Inner projections for two particles on a sphere, with softened dipolar repulsion

Two spin-½ fermions on the surface of a sphere in ℝ³ have H = −½(∇₁² + ∇₂²) + V, with V = 5/(1 + r³) along the chord r, for unit radius. E is the lowest level of symmetry ¹P°, whose states are functions of r times z₁ + z₂.

Bounds are rounded outwards (lower ones down, upper ones up). Gaps come from the printed numbers.

Write the state as f(r) times the free state with orbital momenta 0 and 1. On f, H = 1 + K + V, and means ⟨…⟩ have the weight r(4 − r²) on [0, 2]. Here Krᵏ = ¼k(k + 4) rᵏ − k² rᵏ⁻², so Kr² = −4 + 3r² and Kr³ = −9r + (21/4)r³. Its levels are 0, 3, 8, … ⟨Krᵏ⟩ = 0 and ⟨r⟩ = 16/15 give ⟨r²⟩ = 4/3, ⟨r³⟩ = 64/35, ⟨r⁴⟩ = 8/3, ⟨r⁵⟩ = 256/63, ⟨r⁶⟩ = 32/5, ⟨r⁷⟩ = 1024/99, ⟨r⁸⟩ = 256/15 and ⟨r⁹⟩ = 4096/143.

Schwarz's inequality gives V ≥ |g⟩⟨g|/⟨g²/V⟩ for any g. Choosing g = (K − ε)f makes this weaker repulsion solvable: it lifts as many of K's levels above ε as the quadratic form G = ⟨fg⟩ + ⟨g²/V⟩ has negative directions. Try f = 1, with Kf = 0 and 1/V = (1 + r³)/5:
⟨(1 + r³)f²⟩ = ⟨1 + r³⟩ = 1 + 64/35 = 99/35.
So G = (99/175)ε² − ε, negative from 0 to 1.768. Hence E − 1 ≥ 1.767.

At ε = 1.999, one level must be lifted:
f = 1 + 0.97r² − 0.035r³
g = −5.879 + 0.315r + 0.97097r² − 0.113785r³
⟨fg⟩ ≈ ⟨−5.879 + 0.315r − 4.73166r² + 0.39753r³ + 0.9308159r⁴ − 0.1443554r⁵ + 0.003982475r⁶⟩ ≈ −9.203891
⟨g²/V⟩ ≈ ⟨6.9125282 − 0.740754r − 2.2634881r² + 7.3024472r³ − 0.56653436r⁴ − 2.3076808r⁵ + 0.39250843r⁶ + 0.17421964r⁷ − 0.044192729r⁸ + 0.0025894052r⁹⟩ ≈ 9.203482.
G ≈ −0.000409 < 0, so E − 1 ≥ 1.999. Bazley's projection on 1, 2, 4, 8 and 16 of K's eigenfunctions gives 1.767, 1.9985, 2.00006, 2.00067662 and 2.000677396.

Building f from the first n of 1, r², r³, …, with Rayleigh–Ritz in the same, encloses E − 1. Gaps are relative to V's shift of this level, about 2.00.
n | lower | upper | gap | time
2 | 1.9985 | 2.0010 | 0.13% | 10 ms
3 | 1.9990 | 2.0010 | 0.10% | 10 ms
4 | 2.00054 | 2.00069 | 0.0075% | 20 ms
6 | 2.000662 | 2.000678 | 0.00080% | 30 ms
8 | 2.00067713 | 2.00067741 | 1.4×10⁻⁵% | 40 ms
12 | 2.00067739837 | 2.00067739854 | 8.5×10⁻⁹% | 80 ms
So 3.00067739837 ≤ E ≤ 3.00067739854.